Barta's bound for the Heisenberg model on a 19-site fragment of the honeycomb lattice

For 19 spins 1/2, H = Σ Sᵢ·Sⱼ over 21 bonds: the path 1–2–…–5, 4–7, 5–8, 6–7, 6–9, 7–10, 8–11, 9–12, 10–11, 10–13, 11–14, 12–13, 13–15, 14–16, 15–16, 15–17, 17–18, 18–19. Bound the lowest energy E with total Sᶻ = 1/2, and the step from E to the lowest energy with Sᶻ = 3/2.

Bounds are rounded outwards (lower ones down, upper ones up) unless marked “about”. Errors and the step's range come from the printed bounds.

Rotating the sublattice {2,4,6,8,10,12,14,15,18} by π about z (Marshall) makes every exchange element −1/2, so E ≥ min Hψ/ψ for any ψ > 0 on the 92,378 configurations with 9 spins down. By Lieb–Mattis the ground state has spin (10 − 9)/2 = 1/2, so E is its energy. If a counts antiparallel bonds, ψ = 1 has Hψ/ψ = 5.25 − a. As a is at most 21 and averages 21×2×9×10/(19×18) = 210/19, −15.75 ≤ E ≤ −5.802.

Take ψ = tᵃ with t = 1.37. Exchanging an antiparallel bond's spins adds −½t^(the change in a) to the diagonal energy. The worst configuration at each a:
a | configurations | down spins of the worst | Hψ/ψ
21 | 1 | {2,4,6,8,10,12,14,15,18} | −5.25 − ½(2t⁻¹ + 6t⁻² + 8t⁻³ + 5t⁻⁴) ≥ −9.844
20 | 6 | {1,3,5,7,9,11,13,16,18} | −4.75 − ½(1 + 3t⁻¹ + 6t⁻² + 6t⁻³ + 4t⁻⁴) ≥ −9.678
19 | 22 | {2,4,5,6,10,12,14,15,18} | −4.25 − ½(t² + 4t⁻¹ + 7t⁻² + 4t⁻³ + 3t⁻⁴) ≥ −9.717
18 | 129 | {2,4,7,8,9,13,14,15,18} | −3.75 − ½(2 + 10t⁻¹ + 6t⁻²) ≥ −9.999
17 | 456 | {2,4,6,7,8,12,14,15,18} | −3.25 − ½(t⁴ + 1 + 7t⁻¹ + 6t⁻² + 2t⁻³) ≥ −10.054
16 | 1440 | {1,3,5,9,10,11,13,16,18} | −2.75 − ½(t⁴ + 3 + 8t⁻¹ + 4t⁻²) ≥ −9.997
15 | 3580 | {2,4,5,6,12,13,14,15,18} | −2.25 − ½(t⁴ + t² + t + 2 + 6t⁻¹ + 4t⁻²) ≥ −9.891
14 | 7149 | {2,3,6,8,12,13,14,15,18} | −1.75 − ½(t⁴ + t³ + 2t + 2 + 5t⁻¹ + 3t⁻²) ≥ −9.792
13 | 11,358 | {1,4,5,7,9,10,13,16,18} | −1.25 − ½(t⁴ + t³ + t² + 2t + 3 + 3t⁻¹ + 2t⁻²) ≥ −9.734
12 | 14,800 | {2,3,8,9,10,11,13,15,18} | −0.75 − ½(t⁴ + 2t³ + t² + 3t + 1 + 2t⁻¹ + 2t⁻²) ≥ −9.839
11 | 15,942 | {1,4,5,7,10,12,13,14,18} | −0.25 − ½(t⁴ + 2t³ + 3t² + t + 2 + 2t⁻¹) ≥ −9.814
10 | 14,553 | {2,3,6,8,9,11,14,15,17} | 0.25 − ½(t⁴ + 2t³ + 4t² + t + 1 + t⁻¹) ≥ −9.387
9 | 11,056 | {1,4,5,7,10,13,15,16,19} | 0.75 − ½(t⁴ + 4t³ + 2t² + 2t) ≥ −9.401
8 | 6892 | {1,4…8,15,16,17} | 1.25 − ½(2t⁴ + 2t³ + 3t² + t) ≥ −8.345
7 | 3332 | {3,4,5,8,9,12,13,15,16} | 1.75 − ½(2t⁴ + 2t³ + 3t²) ≥ −7.160
6 | 1229 | {1,2,3,8…13} | 2.25 − ½(2t⁴ + 2t³ + 2t²) ≥ −5.722
5 | 355 | {3,4,5,8,11,14,15,16,17} | 2.75 − ½(3t⁴ + 2t²) ≥ −4.412
4 | 68 | {2,3,4,6,7,9,10,12,13} | 3.25 − ½(2t⁴ + t³ + t) ≥ −2.244
3 | 10 | {1…5,8,11,14,16} | 3.75 − ½(2t⁴ + t³) ≥ −1.059
So E ≥ −10.054. Raising t worsens the row a = 17, and lowering it a = 18. Numerically, those values of a hold 17% and 13% of the true state's weight.

For comparison, H is the sum of the stars of 2 and 3 bonds around {2,4,6,8,10,12,14,15,18}, with the minima −(2 + 2)/4 and −(3 + 2)/4, so E ≥ −6×1 − 3×1.25 = −9.75.

The eigenvector certifies −8.78227 ≤ E ≤ −8.78226. Barta's and Rayleigh's bounds, each optimized, with parameters counted after symmetry and errors relative to that upper end:
  tᵃ (1 parameter, 0.2 s): −10.054 (14%) and −8.265 (5.9%)
  a factor per bond and site (21 parameters, 0.5 s): −9.537 (8.6%) and −8.481 (3.4%)
  + pairs at distance 2 (37 parameters, 2 s): −9.414 (7.2%) and −8.630 (1.7%)
  + all pairs (90 parameters, 14 s): −9.119 (3.8%) and −8.730 (0.60%)
Rayleigh's best t is about 1.617, and at its unrounded value Barta's bound is about −15.4.

With 8 spins down, such functions give [−8.721, −8.345]. So by them alone the step lies between −8.721 + 8.73 = 0.009 and −8.345 + 9.119 = 0.774. That sector's eigenvector certifies [−8.36836, −8.36835], and the two eigenvectors narrow the difference to [0.4139, 0.41392].